Handy–Bessis bounds for a superconducting island with Josephson energy −5 cos φ + 6 cos 2φ + sin 2φ + 0.6 cos 3φ

A superconducting island has H = 4n² + V in units of its charging energy e²/2C, with V = −5 cos φ + 6 cos 2φ + sin 2φ + 0.6 cos 3φ. The phase φ has period 2π, and n = −i d/dφ counts Cooper pairs, with no cut-off. V has a local minimum of −7.47 at φ ≈ −1.24; a local minimum of −6.47 at φ ≈ 1.38; a local maximum of 1.68 at φ ≈ 0.0814; a local maximum of 10.5 at φ ≈ −3.06. Bound the lowest level, E₀.

Bounds, including derived ones, are rounded outwards (lower ones down, upper ones up). Widths come from the printed numbers.

The lowest state has no node, so cₜ = ∫ψ cos tφ dφ and sₜ = ∫ψ sin tφ dφ are the moments of a positive measure. For a test function h, (H − E)h = R with
  R = −4h″ + (−5 cos φ + 6 cos 2φ + sin 2φ + 0.6 cos 3φ − E)h.
At E = E₀, ∫Rψ dφ = 0. Taking h = cos tφ and sin tφ gives
  0.3cₜ₊₃ + 3cₜ₊₂ − 2.5cₜ₊₁ + [4t² − E]cₜ − 2.5cₜ₋₁ + 3cₜ₋₂ + 0.3cₜ₋₃ + 0.5sₜ₊₂ − 0.5sₜ₋₂ = 0
  −0.5cₜ₊₂ + 0.5cₜ₋₂ + 0.3sₜ₊₃ + 3sₜ₊₂ − 2.5sₜ₊₁ + [4t² − E]sₜ − 2.5sₜ₋₁ + 3sₜ₋₂ + 0.3sₜ₋₃ = 0
With c₀ = 1, in terms of E, c₁, s₁, c₂, s₂ and s₃,
  c₃ = (5E + 25c₁ − 30c₂ − 5s₂)/3
  s₄ = (25E + 110c₁ − 30s₁ + 30Es₁ − 150c₂ + 59s₂ − 90s₃)/9
  c₄ = (25 − 50E − 320c₁ + 10Ec₁ − 5s₁ + 322c₂ + 50s₂ − 5s₃)/3
  s₅ = (110 − 500E − 2700c₁ + 50Ec₁ + 359s₁ − 300Es₁ + 3110c₂ − 820s₂ + 30Es₂ + 950s₃)/9
  c₅ = (−2520 + 4750E + 30323c₁ − 900Ec₁ + 600s₁ − 150Es₁ − 31920c₂ + 90Ec₂ − 5170s₂ + 900s₃)/27

Their Toeplitz matrix must be positive. Where that fails, some h has R > 0, which the integral above forbids at E₀. At E = −3,
  h = 14.7 + 7 cos φ − 2 sin φ − 4 cos 2φ − sin 2φ − cos 3φ
  h″ = −7 cos φ + 2 sin φ + 16 cos 2φ + 4 sin 2φ + 9 cos 3φ
  R = 13.8 + 1.3 cos φ − 1.2 sin φ − 0.7 cos 2φ + 1.3 sin 2φ + 1.82 cos 3φ − 6.9 cos 4φ − 5.6 sin 4φ − 4.2 cos 5φ − 0.8 sin 5φ − 0.3 cos 6φ
R is positive, with minimum 1.8 at φ ≈ −1.29. As h > 0 too, the local energy E + R/h exceeds E, and E₀ > −3 (Barta).
At E = −1.3,
  h = −14 − 8 cos φ + sin φ + 4 cos 2φ + sin 2φ + cos 3φ
  h″ = 8 cos φ − sin φ − 16 cos 2φ − 4 sin 2φ − 9 cos 3φ
  R = 14.6 − 1.7 cos φ − 5 sin φ + 0.3 cos 2φ + 0.5 sin 2φ − 5.6 cos 3φ − 3.5 sin 3φ + 6.6 cos 4φ + 5.3 sin 4φ + 4.2 cos 5φ + 0.8 sin 5φ + 0.3 cos 6φ
R is positive, with minimum 1.0 at φ ≈ 2.32. Here h < 0, so the local energy E + R/h is below E, and E₀ < −1.3.
The table has the best bounds found as more moments are used, each with an exactly checked h. Diagonalization guides the search for E. The interval's width is relative to the first excitation energy, E₁ − E₀ ≈ 2.48.

moments up to | matrix size | E₀ | width | seconds
harmonic 4 | 5 | [−6.5, 3.3] | 4.0 | 0.04
harmonic 6 | 7 | [−2.8, −1.5] | 0.52 | 0.04
harmonic 8 | 9 | [−2.204, −2.160] | 0.018 | 0.07
harmonic 10 | 11 | [−2.1824, −2.1802] | 8.9×10⁻⁴ | 0.09
harmonic 12 | 13 | [−2.181354, −2.181297] | 2.3×10⁻⁵ | 0.1
harmonic 14 | 15 | [−2.18132564, −2.18132492] | 2.9×10⁻⁷ | 0.2

E₀ is concave in the coefficient of cos 3φ in V, with slope ⟨cos 3φ⟩. The same method gives E₀ ≥ −2.1560777 at 0.4 and E₀ ≥ −2.2077585 at 0.8. The chords to E₀ ≤ −2.18132492 at 0.6 put ⟨cos 3φ⟩ in [−0.1322, −0.1262], and diagonalization gives −0.1292.

Perturbation theory about the free island multiplies its lowest state by 1 + h₁ + h₂ + …, with
  h₁ = (300 cos φ − 90 cos 2φ − 15 sin 2φ − 4 cos 3φ)/240
Its partial sums, of the terms as rounded, compare with the best bounds on E₀ as follows.

order | energy term | sum | (sum − nearer bound)/(E₁ − E₀)
0 and 1 | 0 | 0 | 0.88
2 | −3429/800 ≈ −4.29 | −4.29 | −0.85
3 | 211/64 ≈ 3.30 | −0.99 | 0.48
4 | ≈ 0.47 | −0.52 | 0.67
5 | ≈ −6.23 | −6.75 | −1.8
6 | ≈ 6.97 | 0.22 | 0.97

Let E* be the lowest level for V = −5 cos φ + 3 cos 2φ + sin 2φ + 0.6 cos 3φ. With test functions h,
  R = −4h″ + (−5 cos φ + 3 cos 2φ + sin 2φ + 0.6 cos 3φ − E)h
  0.3cₜ₊₃ + 1.5cₜ₊₂ − 2.5cₜ₊₁ + [4t² − E]cₜ − 2.5cₜ₋₁ + 1.5cₜ₋₂ + 0.3cₜ₋₃ + 0.5sₜ₊₂ − 0.5sₜ₋₂ = 0
  −0.5cₜ₊₂ + 0.5cₜ₋₂ + 0.3sₜ₊₃ + 1.5sₜ₊₂ − 2.5sₜ₊₁ + [4t² − E]sₜ − 2.5sₜ₋₁ + 1.5sₜ₋₂ + 0.3sₜ₋₃ = 0
  c₃ = (5E + 25c₁ − 15c₂ − 5s₂)/3
  s₄ = (25E + 110c₁ − 75s₁ + 30Es₁ − 75c₂ + 59s₂ − 45s₃)/9
  c₄ = (25 − 25E − 180c₁ + 10Ec₁ − 5s₁ + 97c₂ + 25s₂ − 5s₃)/3
At E = −2.2,
  h = 20 + 12 cos φ − 3 sin φ − 2 cos 2φ − 1.6 sin 2φ − cos 3φ
  h″ = −12 cos φ + 3 sin φ + 8 cos 2φ + 6.4 sin 2φ + 9 cos 3φ
  R = 9.9 − 6.2 cos φ − 3.12 sin φ − 0.3 cos 2φ − 0.72 sin 2φ − 1.7 cos 3φ + 5.5 sin 3φ + 3.9 cos 4φ − 4.3 sin 4φ − 2.1 cos 5φ − 0.98 sin 5φ − 0.3 cos 6φ
R is positive, with minimum 1.9 at φ ≈ 0.233. Also h > 0, so E* > −2.2.
At E = −1.6,
  h = −17.6 − 13 cos φ + 1.5 sin φ + 1.6 cos 2φ + 1.5 sin 2φ + cos 3φ + 0.1 sin 3φ
  h″ = 13 cos φ − 1.5 sin φ − 6.4 cos 2φ − 6 sin 2φ − 9 cos 3φ − 0.9 sin 3φ
  R = 7.79 − 5.52 cos φ − 4.9 sin φ + 1.46 cos 2φ + 4.35 sin 2φ + 2.79 cos 3φ − 4.24 sin 3φ − 4.75 cos 4φ + 3.25 sin 4φ + 1.93 cos 5φ + 1.1 sin 5φ + 0.3 cos 6φ + 0.03 sin 6φ
R is positive, with minimum 0.53 at φ ≈ 1.26. Here h < 0, so the local energy E + R/h is below E, and E* < −1.6.
Moments up to harmonic 14 put E* in [−1.86925704, −1.86925693], and E* − E₀ in [0.31206788, 0.31206871].